A sum of squares for an Anderson impurity model on a star with four arms

The operator cᵢσ removes an electron of spin σ, with nᵢσ = c†ᵢσcᵢσ and nᵢ = nᵢ↑ + nᵢ↓. Summing over both spins, over all sites and over the bonds 1–2, 1–3, 1–4, 1–5, H = −Σ t(c†ᵢσcⱼσ + h.c.) + Σ U nᵢ↑nᵢ↓ + Σ ε nᵢ. There are N particles. Enclose the lowest eigenvalue E₀ for
  (a) t = 1; U = 4 on site 1 and 0 elsewhere; ε = −3 on site 1 and 0 elsewhere; N = 2
  (b) t = 1; U = 4 on site 1 and 0 elsewhere; ε = −1 on site 1 and 0 elsewhere; N = 6

Bounds are rounded outwards (lower ones down, upper ones up). Unless stated otherwise, percentages come from the rounded numbers as printed.

(a) The aim is to write the energy as a constant plus squares A†A, whose means cannot be negative. H is unchanged by complex conjugation, ↑ ↔ ↓ and the site permutations (2 3 4 5) and (2 3). Average the ground state over the group that these generate, and write ≃ between operators that then have equal means. Then H ≃ −6n₁↑ − 16c†₁↑c₂↑ + 4n₁↑n₁↓. Take
  A₁ = 3c₁↑ − 6c₄↑ − 4c₅↑ + 2n₁↓c₁↑
    A₁†A₁ = 9n₁↑ + 36n₄↑ + 16n₅↑ + 16n₁↑n₁↓ − (18c†₁↑c₄↑ + 12c†₁↑c₅↑ − 24c†₄↑c₅↑ + 12n₁↓c†₁↑c₄↑ + 8n₁↓c†₁↑c₅↑ + h.c.) ≃ 9n₁↑ + 52n₂↑ − 60c†₁↑c₂↑ + 48c†₂↑c₃↑ + 16n₁↑n₁↓ − 40n₁↑c†₁↓c₂↓
  A₂ = 12c†₁↑ + 4c†₂↑ + 4c†₃↑ + 4c†₄↑ + 4c†₅↑ − 5n₁↓c†₁↑
    A₂†A₂ = 208 − 144n₁↑ − 95n₁↓ − 16n₂↑ − 16n₃↑ − 16n₄↑ − 16n₅↑ + 95n₁↑n₁↓ − (48c†₁↑c₂↑ + 48c†₁↑c₃↑ + 48c†₁↑c₄↑ + 48c†₁↑c₅↑ + 16c†₂↑c₃↑ + 16c†₂↑c₄↑ + 16c†₂↑c₅↑ + 16c†₃↑c₄↑ + 16c†₃↑c₅↑ + 16c†₄↑c₅↑ − 20n₁↓c†₁↑c₂↑ − 20n₁↓c†₁↑c₃↑ − 20n₁↓c†₁↑c₄↑ − 20n₁↓c†₁↑c₅↑ + h.c.) ≃ 208 − 239n₁↑ − 64n₂↑ − 384c†₁↑c₂↑ − 192c†₂↑c₃↑ + 95n₁↑n₁↓ + 160n₁↑c†₁↓c₂↓
  (Σn − 2) ≃ −2 + 2n₁↑ + 8n₂↑, whose mean is 0
Let W = 4A₁†A₁ + A₂†A₂ − 18(Σn − 2), and compare it with the energy term by term:
operator | coefficient in W | in 40H
c†₁↑c₂↑ | 4·(−60) − 384 = −624 | −640
n₁↑n₁↓ | 4·16 + 95 = 159 | 160
n₁↑ | 4·9 − 239 − 18·2 = −239 | −240
n₂↑ | 4·52 − 64 − 18·8 = 0 | 0
c†₂↑c₃↑ | 4·48 − 192 = 0 | 0
n₁↑c†₁↓c₂↓ | 4·(−40) + 160 = 0 | 0
1 | 208 − 18·(−2) = 244 | 0
So 40H ≃ W − 244 − n₁↑ − 16c†₁↑c₂↑ + n₁↑n₁↓. As ⟨W⟩ ≥ 0 and products of n's have means in [0, 1] and the other terms in [−½, ½], E₀ ≥ (−244 − 1 − 8)/40 = −6.325.

For an upper bound, fill the orbital (2, 1, 1, 1, 1) with both spins. Then γᵢⱼ = ⟨c†ᵢcⱼ⟩ for one spin is the sum of vᵢvⱼ/|v|² over the orbitals v, so γ₁₁ = 1/2, γ₂₂ = γ₃₃ = γ₄₄ = γ₅₅ = 1/8, γ₁₂ = γ₁₃ = γ₁₄ = γ₁₅ = 1/4. By Wick's theorem, ⟨nᵢnⱼ⟩ = γᵢᵢγⱼⱼ − γᵢⱼ², without the last term for opposite spins, so ⟨n₁↑n₁↓⟩ = 1/4. This gives −16·(1/4) = −4 from the hopping, 4·(1/4) = 1 from the interaction and −6·(1/2) = −3 from the site terms. So ⟨H⟩ = −6.

Hence −6.325 ≤ E₀ ≤ −6, a gap of 8.1% of the energy that the trial state gains by hopping (4). Numerically (uncertified) E₀ ≈ −6.1970, so the upper bound has 61% of the slack. Of the unrounded lower bound's slack in the ground state, in shares rounded to add up, the squares in turn hold 2%, 3%, and the leftover terms 95%.

(b) Average as before. Then H ≃ −2n₁↑ − 16c†₁↑c₂↑ + 4n₁↑n₁↓. Take
  A₁ = 7c₁↑ − 4c₂↑ − 4c₃↑ − 4c₄↑ − 4c₅↑ + 4n₁↓c₁↑
    A₁†A₁ = 49n₁↑ + 16n₂↑ + 16n₃↑ + 16n₄↑ + 16n₅↑ + 72n₁↑n₁↓ − (28c†₁↑c₂↑ + 28c†₁↑c₃↑ + 28c†₁↑c₄↑ + 28c†₁↑c₅↑ − 16c†₂↑c₃↑ − 16c†₂↑c₄↑ − 16c†₂↑c₅↑ − 16c†₃↑c₄↑ − 16c†₃↑c₅↑ − 16c†₄↑c₅↑ + 16n₁↓c†₁↑c₂↑ + 16n₁↓c†₁↑c₃↑ + 16n₁↓c†₁↑c₄↑ + 16n₁↓c†₁↑c₅↑ + h.c.) ≃ 49n₁↑ + 64n₂↑ − 224c†₁↑c₂↑ + 192c†₂↑c₃↑ + 72n₁↑n₁↓ − 128n₁↑c†₁↓c₂↓
  A₂ = 2c†₁↑ + c†₂↑ + c†₃↑ + c†₄↑ + c†₅↑ − n₁↓c†₁↑
    A₂†A₂ = 8 − 4n₁↑ − 3n₁↓ − n₂↑ − n₃↑ − n₄↑ − n₅↑ + 3n₁↑n₁↓ − (2c†₁↑c₂↑ + 2c†₁↑c₃↑ + 2c†₁↑c₄↑ + 2c†₁↑c₅↑ + c†₂↑c₃↑ + c†₂↑c₄↑ + c†₂↑c₅↑ + c†₃↑c₄↑ + c†₃↑c₅↑ + c†₄↑c₅↑ − n₁↓c†₁↑c₂↑ − n₁↓c†₁↑c₃↑ − n₁↓c†₁↑c₄↑ − n₁↓c†₁↑c₅↑ + h.c.) ≃ 8 − 7n₁↑ − 4n₂↑ − 16c†₁↑c₂↑ − 12c†₂↑c₃↑ + 3n₁↑n₁↓ + 8n₁↑c†₁↓c₂↓
Let W = A₁†A₁ + 16A₂†A₂:
operator | in W | in 30H
c†₁↑c₂↑ | −224 + 16·(−16) = −480 | −480
n₁↑n₁↓ | 72 + 16·3 = 120 | 120
n₁↑ | 49 + 16·(−7) = −63 | −60
n₂↑ | 64 + 16·(−4) = 0 | 0
c†₂↑c₃↑ | 192 + 16·(−12) = 0 | 0
n₁↑c†₁↓c₂↓ | −128 + 16·8 = 0 | 0
1 | 16·8 = 128 | 0
So 30H ≃ W − 128 + 3n₁↑. Thus E₀ ≥ −64/15 ≥ −4.2667.

For an upper bound, fill the orthogonal orbitals (1, 1, 4, −2, 0), (1, −1, 0, 0, 3) and (1, 1, 0, 1, 0) with both spins. Then γ₁₁ = γ₂₂ = 31/66, γ₃₃ = 8/11, γ₄₄ = 17/33, γ₅₅ = 9/11, γ₁₂ = 19/66, γ₁₃ = 2/11, γ₁₄ = 8/33, γ₁₅ = 3/11. By Wick's theorem, ⟨n₁↑n₁↓⟩ = 961/4356. This gives −4·(19/66) − 4·(2/11) − 4·(8/33) − 4·(3/11) = −130/33 from the hopping, 4·(961/4356) = 961/1089 from the interaction and −2·(31/66) = −31/33 from the site terms. So ⟨H⟩ = −4352/1089 ≤ −3.9963.

Hence −4.2667 ≤ E₀ ≤ −3.9963, a gap of 6.9% of the energy that the trial state gains by hopping (3.939). Numerically E₀ ≈ −4.1970, so the upper bound has 74% of the slack. The squares hold 17%, 22%, and the leftover terms 61%.